Ising model on the trillium lattice, with J₁, W and h

The infinite trillium lattice has sites (2,1,−1), (0,0,0), (−1,2,1), (1,−1,2), repeated with periods (4,0,0), (0,4,0) and (0,0,4), with metric R² = x² + y² + z². Each site has a spin σ = ±1, and H = Σ J σᵢσⱼ + Σ W σᵢσⱼσₖ − Σ h σᵢ, counting each pair once, with couplings labelled by symmetry class. W acts on every image of the triangle (2,1,−1), (0,0,0), (−1,2,1) (6 per site).

class | R² | example | pairs per site
1 | 6 | (2,1,−1) to (0,0,0) | 3

Bound the ground-state energy per site, E₀, for (J₁, W, h) = (4, 1, 1), (5, −1, 11) and (3, −1, 1).

With spatial averages M = ⟨σ⟩, C = ⟨σᵢσⱼ⟩ and T = ⟨σᵢσⱼσₖ⟩, the energy per site is E = 3J₁C₁ + 6WT − hM. An inequality that holds in every state of a small cluster can be averaged over all the cluster's symmetry images. That makes it a linear constraint on these moments in any configuration, periodic or not. Below, a, b, c, … are the values on a cluster's sites, in order, and brackets give the classes of their pairs. Each step adds a constraint that the last optimum violates, and minimizes E again. The steps were picked from a wider search, with the final certificate known.

For (4, 1, 1), E = −M + 12C₁ + 6T. Term by term, E ≥ −19 at the moments (M, C₁, T) = (1, −1, −1).
On the pair a (2,1,−1), b (0,0,0) [in class 1], L₁ = ⟨(1−a)(1−b)⟩ = 1 − 2M + C₁ ≥ 0. It was −2 at the last optimum; now linear programming gives E ≥ −18 at (0, −1, −1).
On the equilateral triangle a (−2,1,−1), b (0,0,0), c (−1,2,1) [all pairs in class 1], ⟨(a+b+c)²⟩ = 3 + 6C₁ ≥ 1, as the sum is odd, so L₂ = 1 + 3C₁ ≥ 0. It was −2; now E ≥ −31/3 at (1/3, −1/3, −1).
On the tetrahedron a (2,1,−1), b (0,0,0), c (−1,2,1), d (1,−1,2), add these lines, whose means follow the arrows:
  −b → −M
  abc + abd + bcd → 3T
Over 2⁴ states the least sum is −2, so L₃ = 2 − M + 3T ≥ 0. It was −4/3; now E ≥ −9 at (−1, −1/3, −1).
On (2,1,−1), (0,0,0), (−1,2,1) [ab in class 1; abc in T], ⟨(1−a)(1−b)(1+c) + (1+a)(1+b)(1+c)⟩ = 2 + 2M + 2C₁ + 2T, so L₄ = 1 + M + C₁ + T ≥ 0. It was −4/3; now E ≥ −8 at (0, −1/3, −2/3).
On a (2,1,−1), b (0,0,0), c (4,0,0), d (3,2,1), e (1,3,2), f (2,1,3), add:
  ab + ac → 2C₁
  2be − (bf + cf) → 0, in a further class 2, with R² = 14
  bc − af → 0, in a further class 3, with R² = 16
  3abd + 2ade + cdf → 6T
Over 2⁶ states the least sum is −4, so L₅ = 2 + C₁ + 3T ≥ 0. It was −1/3; now E ≥ −23/3 at (1/3, −1/3, −5/9).
The certificate is E + 23/3 = (11/3)L₂ + L₃ + L₅, in which no term is negative. From above, a search of periodic cells suggests σ = −1 only where z ≡ 0 mod 3 (12-site cell). Per cell 24 of 36 pairs are antiparallel, which matches the optimum, so E₀ = −23/3.
Relative to the ordering energy (a uniformly random configuration’s energy minus this one’s), 23/3, the gap went 148%, 135%, 35%, 17%, 4.3%, 0, and dropping one constraint reopens it to 57% (L₂) or 4.3% (L₅). Dropping just L₃ costs nothing. As M = 1/3 − (1/3)L₂ − L₃ + L₅, any configuration within ε of E₀ has 1/3 − ε ≤ M ≤ 1/3 + ε.

For (5, −1, 11), E = −11M + 15C₁ − 6T. With L₁ to L₅, E ≥ −44/3 at (1/3, −1/3, 1).
On the sites of L₄, ⟨(1−a)(1−b)(1−c) + (1+a)(1+b)(1−c)⟩ = 2 − 2M + 2C₁ − 2T, so L₆ = 1 − M + C₁ − T ≥ 0. It was −2/3; now E ≥ −32/3 at (1/3, −1/3, 1/3).
On the tetrahedron a (2,1,−1), b (0,0,0), c (3,2,1), d (1,−1,2), add:
  −2(a + b + d) → −6M
  2(ab + bd) + ac → 5C₁
  ad − cd → 0, in class 2
  −2abd → −2T
Over 2⁴ states the least sum is −3, so L₇ = 3 − 6M + 5C₁ − 2T ≥ 0. It was −4/3; now E ≥ −9 at (0, −1/3, 2/3).
On a (2,1,−1), b (0,0,0), c (4,0,0), d (3,−2,1), e (3,2,1), f (2,1,3), add:
  −2(b + d + f) − 3(a + c + e) → −15M
  3(ac + ae + ce) + 2(ab + cd + ef) → 15C₁
  ad + be + cf − (bd + bf + df) → 0, in class 2
  −3(abe + acd + cef) → −9T
Over 2⁶ states the least sum is −9, so L₈ = 3 − 5M + 5C₁ − 3T ≥ 0. It was −2/3; now E ≥ −47/6 at (1/6, −1/3, 1/6).
On a (2,1,−1), b (0,0,0), c (4,0,0), d (3,2,1), e (1,−1,2), add:
  −c − 3(b + d) − 4a → −11M
  3(ab + ad) + ac + be + cd → 9C₁
  2bd − (ce + de) → 0, in class 2
  −abe − 2abd → −3T
Over 2⁵ states the least sum is −5, so L₉ = 5 − 11M + 9C₁ − 3T ≥ 0. It was −1/3; now E ≥ −70/9 at (1/9, −1/3, 7/27).
The certificate is E + 70/9 = (13/9)L₂ + (11/6)L₈ + (1/6)L₉. Take σ = −1 only at (2,1,−1), (−4,0,0), (0,0,0), (−1,−2,1), (3,−2,1), (7,2,1), (1,3,2), (5,3,2), (−2,1,3), (2,1,3), (1,3,6), with periods (4,4,−4), (−4,4,4), (4,0,8) (24-site cell). Per cell 48 of 72 pairs are antiparallel, and the moments are (1/12, −1/3, 1/4), so −70/9 ≤ E₀ ≤ −89/12. The gap, (11/6)·(1/6) + (1/6)·(1/3) = 13/36, comes from L₈ = 1/6 and L₉ = 1/3. The search did not close it.
Relative to the ordering energy, 89/12, the gap went 98%, 44%, 21%, 5.6%, 4.9%, and dropping one constraint widens it to 35% (L₂), 21% (L₈) or 5.6% (L₉). The simpler choice of σ = −1 only at (2,1,−1), (0,0,0), (−1,−2,1), (3,−2,1), (1,3,2), (−2,1,3), (0,0,4), with periods (4,4,4), (4,−4,4), (−4,4,4) (16-site cell) has moments (1/8, −1/4, 3/8), so the certificate's nonzero terms are L₂ = 1/4 and L₉ = 1/4, and it lies (13/9)·(1/4) + (1/6)·(1/4) = 29/72 above the lower bound.

For (3, −1, 1), E = −M + 9C₁ − 6T. With L₁ to L₉, E ≥ −26/3 at (−1/3, −1/3, 1).
On the sites of L₃, add:
  b → M
  −(abc + abd + bcd) → −3T
Over 2⁴ states the least sum is −2, so L₁₀ = 2 + M − 3T ≥ 0. It was −4/3; now E ≥ −20/3 at (−1/9, −1/3, 17/27).
On a (2,1,−1), b (0,0,0), c (4,0,0), d (3,−2,1), e (3,2,1), f (1,−1,2), g (2,1,3), add:
  −(a + c + e) − 4(b + d + g) → −15M
  6(ac + ae + ce) + 2(bf + df + fg) → 24C₁
  ad + af + be + cf + cg + ef − 2(bd + bg + dg) → 0, in class 2
  −(abf + cdf + efg) − 2(bdf + bfg + dfg) − 6(abe + acd + ceg) → −27T
Over 2⁷ states the least sum is −18, so L₁₁ = 6 − 5M + 8C₁ − 9T ≥ 0. It was −16/9; now E ≥ −6 at (−1/3, −1/3, 5/9).
The certificate is E + 6 = 2L₂ + (7/8)L₁₀ + (3/8)L₁₁. Take σ = +1 only where z ≡ 0 mod 3 (12-site cell). Per cell 24 of 36 pairs are antiparallel, which matches the optimum, so E₀ = −6.
Relative to the ordering energy, 6, the gap went 44%, 11%, 0, and dropping one constraint reopens it to 38% (L₂), 26% (L₁₀) or 11% (L₁₁). For general couplings the multipliers are (3J₁ + 2W − h)/3 on L₂, (−10W − 3h)/8 on L₁₀ and (h − 2W)/8 on L₁₁. Varying h alone, the proof holds for −2 ≤ h ≤ 10/3.

The searches whose results were kept took 0.9 s.